Bazley against Temple for masses 3/2, 1 and ∞ and charges −3/4, −1 and 3

In the 3D continuum (ħ = 1), three particles with masses 3/2, 1 and ∞ and charges −3/4, −1 and 3 have
H = p₁²/3 + p₂²/2 + 3/(4r₁₂) − 9/(4r₁₃) − 3/r₂₃.
E is the bottom of the spectrum, with particle 3 fixed.

Final and intermediate bounds are rounded outwards (lower ones down, upper ones up). Gaps come from the printed bounds.

1. Bazley's projection. Without 3/(4r₁₂) the ground state is exp(−27r₁₃/8 − 3r₂₃), at −243/64 − 9/2 = −531/64, and the next level is 729/256 higher. That alone gives E ≥ −8.297. The bare ground state has ⟨r₁₂⟩ = 3/(27/4) + 3/6 − (3·(27/8)² + 7·(27/8)·3 + 3·3²)/(2·(51/8)³) ≤ 0.6897, so by Cauchy–Schwarz 3/(4r₁₂) is at least (3/4)/0.6897 times its projector. That lifts this one state and leaves the next level where it is.
E ≥ −531/64 + min((3/4)/0.6897, 729/256) ≥ −7.210. It also shows that H's second level is at least −5.450.

2. Unscreened exponents. For ψ = exp(−3.38r₁₃ − 3r₂₃),
Hψ/ψ = −62311/7500 + 1/(300r₁₃) + 3/(4r₁₂).
1/r₁₃ has mean and standard deviation 3.38, and 1/r₂₃ has 3, independently. Particle 2's cloud has the potential 1/r − (3 + 1/r)e^(−6r), and ⟨1/r₁₂²⟩ = ∫k dk/((1 + k²/45.6976)(1 + k²/36))².
⟨1/r₁₂⟩ = 3.38·3·(3.38² + 3·3.38·3 + 3²)/6.38³ ≈ 1.98527
⟨1/r₁₂²⟩ = 2·10.14²·20.4244/2.4244² − 8·10.14⁴·ln(3.38/3)/2.4244³ ≈ 6.73124, so Var(1/r₁₂) ≈ 2.7899
⟨1/(r₁₂r₁₃)⟩ = 3.38²·3·9.38/6.38² ≈ 7.89798, so their covariance is about 1.1878
⟨1/(r₁₂r₂₃)⟩ = 3²·3.38·9.76/6.38² ≈ 7.29403, so their covariance is about 1.3382
H's mean is −62311/7500 + (1/300)·3.38 + (3/4)·1.98527, between −6.808 and −6.807, so E ≤ −6.807. Its variance, about ((1/300)·3.38)² + (9/16)·2.7899 + 0.005·1.1878, is at most 1.576.
Temple's inequality, mean − variance/(second level − mean), gives E ≥ −6.808 − 1.576/(6.807 − 5.450) ≥ −7.970.

3. Screened exponents. For ψ = exp(−3r₁₃ − 2.7r₂₃),
Hψ/ψ = −6.645 − 0.25/r₁₃ − 0.3/r₂₃ + 3/(4r₁₂).
1/r₁₃ has mean and standard deviation 3, and 1/r₂₃ has 2.7, independently.
⟨1/r₁₂⟩ = 3·2.7·(3² + 3·3·2.7 + 2.7²)/5.7³ ≈ 1.775332
⟨1/r₁₂²⟩ = 2·8.1²·16.29/1.71² − 8·8.1⁴·ln(3/2.7)/1.71³ ≈ 5.382057, so Var(1/r₁₂) ≈ 2.2303
⟨1/(r₁₂r₁₃)⟩ = 3²·2.7·8.4/5.7² ≈ 6.282548, so their covariance is about 0.95655
⟨1/(r₁₂r₂₃)⟩ = 2.7²·3·8.7/5.7² ≈ 5.856233, so their covariance is about 1.0628
H's mean is −6.645 − 0.25·3 − 0.3·2.7 + (3/4)·1.775332, between −6.874 and −6.873, so E ≤ −6.873. Its variance, about (0.25·3)² + (0.3·2.7)² + (9/16)·2.2303 − 0.375·0.95655 − 0.45·1.0628, is at most 1.637.
Temple's inequality gives E ≥ −6.874 − 1.637/(6.873 − 5.450) ≥ −8.025.

4. Retuned exponents, aimed at Temple's bound. For ψ = exp(−3.23r₁₃ − 2.86r₂₃),
Hψ/ψ = −227023/30000 − 29/(300r₁₃) − 0.14/r₂₃ + 3/(4r₁₂).
1/r₁₃ has mean and standard deviation 3.23, and 1/r₂₃ has 2.86, independently.
⟨1/r₁₂⟩ = 3.23·2.86·(3.23² + 3·3.23·2.86 + 2.86²)/6.09³ ≈ 1.89470
⟨1/r₁₂²⟩ = 2·9.2378²·18.6125/2.2533² − 8·9.2378⁴·ln(3.23/2.86)/2.2533³ ≈ 6.13127, so Var(1/r₁₂) ≈ 2.5414
⟨1/(r₁₂r₁₃)⟩ = 3.23²·2.86·8.95/6.09² ≈ 7.20045, so their covariance is about 1.0806
⟨1/(r₁₂r₂₃)⟩ = 2.86²·3.23·9.32/6.09² ≈ 6.63920, so their covariance is about 1.2204
H's mean is −227023/30000 − (29/300)·3.23 − 0.14·2.86 + (3/4)·1.89470, between −6.860 and −6.859, so E ≤ −6.859. Its variance, about ((29/300)·3.23)² + (0.14·2.86)² + (9/16)·2.5414 − 0.145·1.0806 − 0.21·1.2204, is at most 1.275.
Temple's inequality gives E ≥ −6.860 − 1.275/(6.859 − 5.450) ≥ −7.765.

Result: −7.210 ≤ E ≤ −6.873. Relative to the trial state's total binding, 6.873, the gaps are 20.7% (no repulsion), 4.9% (Bazley), 16.0% (Temple, unscreened exponents), 16.8% (Temple, screened exponents) and 13.0% (Temple, retuned exponents). A large basis gives −6.915 (uncertified), 0.295 above the lower bound and 0.042 below the upper. By Eckart's inequality, the ground state's weight in exp(−3r₁₃ − 2.7r₂₃) is at least (6.873 − 5.450)/(7.210 − 5.450) ≥ 0.80.

Second case. Three particles with masses 3/2, 1 and ∞ and charges −3/2, −1 and 3 have
H = p₁²/3 + p₂²/2 + 3/(2r₁₂) − 9/(2r₁₃) − 3/r₂₃.

1. Bazley's projection. Without 3/(2r₁₂) the ground state is exp(−27r₁₃/4 − 3r₂₃), at −243/16 − 9/2 = −315/16, and the next level is 27/8 higher. That alone gives E ≥ −19.688. The bare ground state has ⟨r₁₂⟩ = 3/(27/2) + 3/6 − (3·(27/4)² + 7·(27/4)·3 + 3·3²)/(2·(39/4)³) ≤ 0.5575, so by Cauchy–Schwarz 3/(2r₁₂) is at least (3/2)/0.5575 times its projector.
E ≥ −315/16 + min((3/2)/0.5575, 27/8) ≥ −16.997. It also shows that H's second level is at least −16.313.

2. Screened exponents. For ψ = exp(−6.7r₁₃ − 1.8r₂₃),
Hψ/ψ = −199/12 − 1/(30r₁₃) − 1.2/r₂₃ + 3/(2r₁₂).
1/r₁₃ has mean and standard deviation 6.7, and 1/r₂₃ has 1.8, independently. Particle 2's cloud has the potential 1/r − (1.8 + 1/r)e^(−3.6r), and ⟨1/r₁₂²⟩ = ∫k dk/((1 + k²/179.56)(1 + k²/12.96))².
⟨1/r₁₂⟩ = 6.7·1.8·(6.7² + 3·6.7·1.8 + 1.8²)/8.5³ ≈ 1.655654
⟨1/r₁₂²⟩ = 2·12.06²·48.13/41.65² − 8·12.06⁴·ln(6.7/1.8)/41.65³ ≈ 4.992211, so Var(1/r₁₂) ≈ 2.2510
⟨1/(r₁₂r₁₃)⟩ = 6.7²·1.8·10.3/8.5² ≈ 11.51918, so their covariance is about 0.42630
⟨1/(r₁₂r₂₃)⟩ = 1.8²·6.7·15.2/8.5² ≈ 4.566943, so their covariance is about 1.5868
H's mean is −199/12 − (1/30)·6.7 − 1.2·1.8 + (3/2)·1.655654, between −16.484 and −16.483, so E ≤ −16.483. Its variance, about ((1/30)·6.7)² + (1.2·1.8)² + (9/4)·2.2510 − 0.1·0.42630 − 3.6·1.5868, is at most 4.026.
Temple's inequality, mean − variance/(second level − mean), gives E ≥ −16.484 − 4.026/(16.483 − 16.313) ≥ −40.167.

3. Retuned exponents, aimed at Temple's bound. For ψ = exp(−6.73r₁₃ − 1.67r₂₃),
Hψ/ψ = −39581/2400 − 1/(75r₁₃) − 1.33/r₂₃ + 3/(2r₁₂).
1/r₁₃ has mean and standard deviation 6.73, and 1/r₂₃ has 1.67, independently.
⟨1/r₁₂⟩ = 6.73·1.67·(6.73² + 3·6.73·1.67 + 1.67²)/8.4³ ≈ 1.551109
⟨1/r₁₂²⟩ = 2·11.2391²·48.0818/42.504² − 8·11.2391⁴·ln(6.73/1.67)/42.504³ ≈ 4.406865, so Var(1/r₁₂) ≈ 2.0009
⟨1/(r₁₂r₁₃)⟩ = 6.73²·1.67·10.07/8.4² ≈ 10.79487, so their covariance is about 0.35591
⟨1/(r₁₂r₂₃)⟩ = 1.67²·6.73·15.13/8.4² ≈ 4.024652, so their covariance is about 1.4343
H's mean is −39581/2400 − (1/75)·6.73 − 1.33·1.67 + (3/2)·1.551109, between −16.477 and −16.476, so E ≤ −16.476. Its variance, about ((1/75)·6.73)² + (1.33·1.67)² + (9/4)·2.0009 − 0.04·0.35591 − 3.99·1.4343, is at most 3.707.
Temple's inequality gives E ≥ −16.477 − 3.707/(16.476 − 16.313) ≥ −39.220.

Result: −16.997 ≤ E ≤ −16.483. Relative to the trial state's total binding, 16.483, the gaps are 19.4% (no repulsion), 3.1% (Bazley), 144% (Temple, screened exponents) and 138% (Temple, retuned exponents). A large basis gives −16.537 (uncertified). By Eckart's inequality, the ground state's weight in exp(−6.7r₁₃ − 1.8r₂₃) is at least (16.483 − 16.313)/(16.997 − 16.313) ≥ 0.24.